36 + 10 unequal charges on the sphere S⁴ with the logarithmic repulsion −ln r

46 classical particles lie on the unit sphere in ℝ⁵: 36 of kind A with charge q = 1 and 10 of kind B with charge q = 2. A pair at chord distance r has the energy qq′ times −ln r. Enclose the lowest total energy E₀.

Bounds are rounded outwards (lower ones down, upper ones up). Unless stated otherwise, gaps come from the printed bounds, and shares of the gap are rounded so that they add up.

With t = x·y = 1 − r²/2, two unit charges have f(t) = −½ ln(2 − 2t). The zonal polynomials of S⁴ are P₁ = t, P₂ = (5t² − 1)/4, P₃ = (7t³ − 3t)/4, P₄ = (21t⁴ − 14t² + 1)/8, … By the addition theorem, Σ_ij z_i z_j P_k(t_ij) ≥ 0 for any weights z.

First take z = q. Then any h = Σ c_k P_k ≤ f with c₁, c₂, … ≥ 0 gives E₀ ≥ [3136c₀ − 76h(1)]/2, as Σq = 56 and Σq² = 76. That is the Delsarte–Yudin problem for M = 784/19 ≈ 41.263 equal particles. If their low multipoles vanished, a particle's partners would have Σ t^j = M⟨t^j⟩ − 1, with the uniform average ⟨t^j⟩, that is −1, 7.2526, −1, 2.5368, −1, 0.9649, … The best h of degree m touches f at the nodes t of their Gauss or Radau rule, with weights w, and proves 38 Σ w f. The table uses the unrounded t and w.
m | t (w) | f(t) | lower bound
1 | −0.025 (40.26) | −0.3588 | −549.1
2 | −1 (6.39), 0.159 (33.87) | −0.6931, −0.2598 | −502.9
3 | −0.482 (18.62), 0.368 (21.64) | −0.5431, −0.1170 | −480.55
4 | −1 (1.67), −0.330 (21.02), 0.433 (17.57) | −0.6931, −0.4892, −0.06295 | −476.77
5 | −0.744 (5.83), −0.193 (19.3), 0.467 (15.13) | −0.6247, −0.4349, −0.03177 | −475.678

A single h touches f at the same t for all pairs, whatever their charges. Instead give pairs of the kinds a and b their own h_ab = c_ab + Σ G_k[a, b] P_k ≤ f. If the matrices G_k are positive semidefinite, each multipole term T_k = ½ Σ_ij q_i q_j G_k[a_i, a_j] P_k(t_ij) is nonnegative, and E is a constant plus Σ_pairs qq′(f − h_ab) + Σ T_k. A certificate of degree 4, checked in interval arithmetic, is
h_AA = −0.285585 + 0.59382 P₁ + 0.27646 P₂ + 0.1379 P₃ + 0.04769 P₄
h_AB = −0.286701 + 0.58592 P₁ + 0.26337 P₂ + 0.11975 P₃ + 0.03585 P₄
h_BB = −0.28832 + 0.57813 P₁ + 0.2509 P₂ + 0.10455 P₃ + 0.02695 P₄
The G_k pass an exact positivity test, with determinants 2.9×10⁻⁶, 5.7×10⁻⁸, 7.7×10⁻⁵, 2.3×10⁻⁸. The constant is qq′c_ab for each pair, less ½q² Σ_k G_k[a, a] for each particle:
E₀ ≥ 630 × (−0.285585) + 720 × (−0.286701) + 180 × (−0.28832) − 18 × 1.05587 − 20 × 0.96053 = −476.45713.

Semidefinite programs give the best certificates. The middle columns are the dual optimum's nearest shell with at least 0.05 partners, as t (partners), and are uncertified.
degree | A around A | A around B | B around B | lower bound | seconds
1 | −0.012 (35) | −0.03 (36) | −0.049 (9) | −549.0 | 0.04
2 | 0.181 (29.77) | 0.15 (29.46) | 0.118 (8.11) | −502.8 | 0.06
4 | 0.489 (14.34) | 0.404 (16.07) | 0.324 (4.93) | −476.451 | 0.1
5 | 0.551 (10.8) | 0.423 (15.31) | 0.321 (4.69) | −475.148 | 0.2
6 | 0.538 (12.8) | 0.442 (10.16) | 0.342 (7.15) | −475.092 | 0.2
10 | 0.542 (12.43) | 0.44 (10.37) | 0.339 (7.16) | −475.077 | 0.3
18 | 0.542 (12.43) | 0.44 (10.37) | 0.339 (7.16) | −475.077 | 0.5

The best of 800 numerical descents has its nearest pairs in these ranges (up to four in a row).
pairs | t (partners) | energy of all such pairs
A around A | 0.67 to −0.93 (35) | −185.9805
A around B | 0.53 to −0.71 (34), −0.77 to −0.9 (2) | −229.8862
B around B | 0.43 to 0.26 (4.4), 0.19 to 0.15 (0.8), −0.16 (0.2), −0.44 to −0.62 (3.2) | −58.8785
So −475.077 ≤ E₀ ≤ −474.745. Relative to the correlation energy (the 51.73 saved over random positions), the gap is 1.8% with a single h of degree 5, and with matrices 144% at degree 1, 54% at 2, 3.3% at 4, 0.78% at 5, 0.67% at 6, 0.64% at 10 and 0.64% at 18.

From unrounded values, the last gap comes from f − h on AB pairs (25%), f − h on AA pairs (22%), T₆ (12%), T₅ (11%) and other terms, each no larger (30% in all). In the degree-18 certificate, the top eigenvectors of G₁, G₂, …, times the charges, weight a B 1.97, 1.86, 1.66, 1.32, 0.8 times as much as an A, against the charge ratio 2.